Order of two Bloch levels at X in a tetragonal lattice with space group P4₂mc

A particle in the infinite continuum has H = −∇² + V, with

V = −0.3 C₁ − 0.5 C₂ − 0.3 C₃
C₁ = cos x + cos y
C₂ = cos x sin z − cos y sin z
C₃ = cos 2x cos z − cos 2y cos z

The coordinates are the phases bᵢ·r of the cell's reciprocal basis, so ∇² = ∂x² + ∂y² + 0.75∂z², with energies in units of ħ²b₁²/2m. Reciprocal vectors G = (h, j, l) have integer entries, and |G|² = h² + j² + 0.75l².

At Bloch vector k = (1/2, 0, 0), sector A is even under (x, y, z) → (x, −y, z), and odd under (−x, y, z). Sector B is even under (−x, y, z) and (−x, −y, z). Bound their lowest levels, E_A and E_B, and Δ = E_B − E_A.

Bounds are rounded outwards (lower ones down, upper ones up). Percentages and bounds on Δ come from the printed numbers.

Term by term V ≥ −(0.3×2 + 0.5×2 + 0.3×2) = −2.2, and subdividing the cell proves V ≥ v = −1.09.

Sector A has symmetrized waves of kinetic energy 0.25, 1, 1, …, of which 17 are needed.

function | kinetic energy t | mean square
f₁ = sin(x/2) | 0.25 | 1/2
f₂ = sin(x/2) sin z | 1 | 1/4
f₃ = sin(x/2) cos y | 1.25 | 1/4
f₄ = sin(x/2) cos y sin z | 2 | 1/8
f₅ = sin(x/2) cos y cos z | 2 | 1/8
f₆ = sin(3x/2) | 2.25 | 1/2
f₇ = sin(3x/2) sin z | 3 | 1/4
f₈ = sin(3x/2) cos z | 3 | 1/4
f₉ = sin(3x/2) cos y | 3.25 | 1/4
f₁₀ = sin(3x/2) cos y sin z | 4 | 1/8
f₁₁ = sin(3x/2) cos y cos z | 4 | 1/8
f₁₂ = sin(x/2) cos 2y | 4.25 | 1/4
f₁₃ = sin(x/2) cos 2y sin z | 5 | 1/8
f₁₄ = sin(x/2) cos 2y cos z | 5 | 1/8
f₁₅ = sin(5x/2) cos z | 7 | 1/4
f₁₆ = sin(5x/2) cos y cos z | 8 | 1/8
f₁₇ = sin(x/2) cos 3y cos z | 10 | 1/8

C₁f₁ = −(1/2) f₁ + f₃ + (1/2) f₆
C₂f₁ = −(1/2) f₂ − f₄ + (1/2) f₇
C₃f₁ = −(1/2) f₈ − f₁₄ + (1/2) f₁₅
Vf₁ = 0.15 f₁ + 0.25 f₂ − 0.3 f₃ + 0.5 f₄ − 0.15 f₆ − 0.25 f₇ + 0.15 f₈ + 0.3 f₁₄ − 0.15 f₁₅
C₁f₃ = (1/2) f₁ − (1/2) f₃ + (1/2) f₉ + (1/2) f₁₂
C₂f₃ = −(1/2) f₂ − (1/2) f₄ + (1/2) f₁₀ − (1/2) f₁₃
C₃f₃ = −(1/2) f₅ − (1/2) f₁₁ + (1/2) f₁₆ − (1/2) f₁₇
Vf₃ = −0.15 f₁ + 0.25 f₂ + 0.15 f₃ + 0.25 f₄ + 0.15 f₅ − 0.15 f₉ − 0.25 f₁₀ + 0.15 f₁₁ − 0.15 f₁₂ + 0.25 f₁₃ − 0.15 f₁₆ + 0.15 f₁₇

So f₁ has energy θ = 0.25 + 0.15 = 0.4, and squared couplings (after normalization) w₂ = 0.25²/2 = 0.03125, w₃ = 0.3²/2 = 0.045, w₄ = 0.5²/4 = 0.0625, w₆ = 0.15² = 0.0225, w₇ = 0.25²/2 = 0.03125, w₈ = 0.15²/2 = 0.01125, w₁₄ = 0.3²/4 = 0.0225 and w₁₅ = 0.15²/2 = 0.01125. Orthogonal to f₁ and f₃, H ≥ t + v ≥ 1 − 1.09 = −0.09. So E = −0.228 is a lower bound if the Schur complement of H − E on f₁ and f₃ is nonnegative. Each other function lowers that by at most the product of its couplings over t + v − E, which leaves 1/2 × [[a, b], [b, c]], with
a = 0.628 − 0.03125/0.138 − 0.0625/1.138 − 0.0225/1.388 − 0.0425/2.138 − 0.0225/4.138 − 0.01125/6.138 ≥ 0.3032
c = 0.814 − 0.03125/0.138 − 0.02125/1.138 − 0.01125/2.388 − 0.02125/3.138 − 0.01125/3.388 − 0.015625/4.138 − 0.005625/7.138 − 0.005625/9.138 ≥ 0.5488
|b| = |−0.15 − 0.03125/0.138 − 0.03125/1.138| ≤ 0.404
As a > 0 and ac ≥ b², E_A ≥ −0.228. From above, f₁ + u f₃ has energy (0.4 − 0.3 u + 0.7 u²)/(1 + 0.5 u²), and u = 0.29 gives E_A ≤ 0.357.

Sector B starts at t = 0.25, 1, 1, …, of which 17 are needed.

function | t | mean square
g₁ = cos(x/2) | 0.25 | 1/2
g₂ = cos(x/2) sin z | 1 | 1/4
g₃ = cos(x/2) cos y | 1.25 | 1/4
g₄ = cos(x/2) cos y cos z | 2 | 1/8
g₅ = cos(x/2) cos y sin z | 2 | 1/8
g₆ = cos(3x/2) | 2.25 | 1/2
g₇ = cos(3x/2) cos z | 3 | 1/4
g₈ = cos(3x/2) sin z | 3 | 1/4
g₉ = cos(3x/2) cos y | 3.25 | 1/4
g₁₀ = cos(3x/2) cos y cos z | 4 | 1/8
g₁₁ = cos(3x/2) cos y sin z | 4 | 1/8
g₁₂ = cos(x/2) cos 2y | 4.25 | 1/4
g₁₃ = cos(x/2) cos 2y cos z | 5 | 1/8
g₁₄ = cos(x/2) cos 2y sin z | 5 | 1/8
g₁₅ = cos(5x/2) cos z | 7 | 1/4
g₁₆ = cos(5x/2) cos y cos z | 8 | 1/8
g₁₇ = cos(x/2) cos 3y cos z | 10 | 1/8

C₁g₁ = (1/2) g₁ + g₃ + (1/2) g₆
C₂g₁ = (1/2) g₂ − g₅ + (1/2) g₈
C₃g₁ = (1/2) g₇ − g₁₃ + (1/2) g₁₅
Vg₁ = −0.15 g₁ − 0.25 g₂ − 0.3 g₃ + 0.5 g₅ − 0.15 g₆ − 0.15 g₇ − 0.25 g₈ + 0.3 g₁₃ − 0.15 g₁₅
C₁g₃ = (1/2) g₁ + (1/2) g₃ + (1/2) g₉ + (1/2) g₁₂
C₂g₃ = −(1/2) g₂ + (1/2) g₅ + (1/2) g₁₁ − (1/2) g₁₄
C₃g₃ = −(1/2) g₄ + (1/2) g₁₀ + (1/2) g₁₆ − (1/2) g₁₇
Vg₃ = −0.15 g₁ + 0.25 g₂ − 0.15 g₃ + 0.15 g₄ − 0.25 g₅ − 0.15 g₉ − 0.15 g₁₀ − 0.25 g₁₁ − 0.15 g₁₂ + 0.25 g₁₄ − 0.15 g₁₆ + 0.15 g₁₇

Here θ = 0.25 − 0.15 = 0.1, and w₂ = 0.25²/2 = 0.03125, w₃ = 0.3²/2 = 0.045, w₅ = 0.5²/4 = 0.0625, w₆ = 0.15² = 0.0225, w₇ = 0.15²/2 = 0.01125, w₈ = 0.25²/2 = 0.03125, w₁₃ = 0.3²/4 = 0.0225 and w₁₅ = 0.15²/2 = 0.01125. Keeping g₁ and g₃, with E = −0.235 below 1 − 1.09:
a = 0.335 − 0.03125/0.145 − 0.0625/1.145 − 0.0225/1.395 − 0.0425/2.145 − 0.0225/4.145 − 0.01125/6.145 ≥ 0.0216
c = 0.6675 − 0.03125/0.145 − 0.02125/1.145 − 0.01125/2.395 − 0.02125/3.145 − 0.01125/3.395 − 0.015625/4.145 − 0.005625/7.145 − 0.005625/9.145 ≥ 0.4134
|b| = |−0.15 + 0.03125/0.145 + 0.03125/1.145| ≤ 0.0929
As a > 0 and ac ≥ b², E_B ≥ −0.235. From above, g₁ + u g₃ has energy (0.1 − 0.3 u + 0.55 u²)/(1 + 0.5 u²), and u = 0.29 gives E_B ≤ 0.057.

So far −0.592 ≤ Δ ≤ 0.285, which leaves the order open. Now let P project on a sector's n functions of least kinetic energy, listed above or not. Ritz's upper bound ignores the rest. Schur's lower bound keeps the couplings to them, but lowers V to −1.09 among them. Aronszajn's lowers W = V + 1.09 ≥ 0 to WP(PWP)⁻¹PW, and also bounds the second level, which Temple's inequality needs.

sector | n | Ritz (upper) | Schur | Aronszajn | Temple | (upper − best lower)/splitting | time
A | 1 | 0.40 | −0.19 | −0.14 | no bound | 232% | 4 ms
A | 3 | 0.37 | −0.09 | 0.00 | −4.28 | 159% | 4 ms
A | 7 | 0.234 | 0.203 | 0.205 | 0.124 | 12% | 5 ms
A | 17 | 0.2201 | 0.2106 | 0.2110 | 0.1681 | 3.9% | 6 ms
A | 38 | 0.21289 | 0.21259 | 0.21259 | 0.20956 | 0.13% | 9 ms
A | 88 | 0.2126220 | 0.2126197 | 0.2126197 | 0.2125748 | 0.00099% | 23 ms
B | 1 | 0.10 | −0.28 | −0.22 | no bound | 137% | 4 ms
B | 3 | 0.07 | −0.15 | −0.11 | −1.22 | 77% | 4 ms
B | 7 | 0.005 | −0.032 | −0.029 | −0.140 | 15% | 5 ms
B | 17 | −0.0135 | −0.0219 | −0.0217 | −0.0718 | 3.5% | 6 ms
B | 38 | −0.02033 | −0.02049 | −0.02049 | −0.02248 | 0.069% | 10 ms
B | 88 | −0.0204695 | −0.0204712 | −0.0204712 | −0.0205101 | 0.00073% | 23 ms

Hence −0.2330932 ≤ Δ ≤ −0.2330892, and B is lower. Among all the levels at this k (uncertified), E_A is band 2 and E_B is band 1.

First-order perturbation theory gives Δ = −0.3. Second order gives 0.4 − 0.03125/0.75 − 0.045/1 − 0.0625/1.75 − 0.0225/2 − 0.0425/2.75 − 0.0225/4.75 − 0.01125/6.75 ≈ 0.245 for A, which is provably too high, by about 14% of |Δ|. For B it gives 0.1 − 0.03125/0.75 − 0.045/1 − 0.0625/1.75 − 0.0225/2 − 0.0425/2.75 − 0.0225/4.75 − 0.01125/6.75 ≈ −0.055, which is provably too low, by about 15% of |Δ|.

Against E_B ≈ −0.0205, at n = 7 the Ritz value, 0.0043, is 0.0248 too high and the Schur bound, −0.0311, is 0.0106 too low. The omitted part of the state has mean kinetic energy 3.5 and mean potential −0.1 (uncertified), where the bound assumes −1.09. Giving every omitted function the least of their kinetic energies, 3, makes the Schur bound −0.0422, which multiplies its error by 2.0. Using the floor −2.2 instead makes the Schur bound −0.0674, which multiplies its error by 4.4.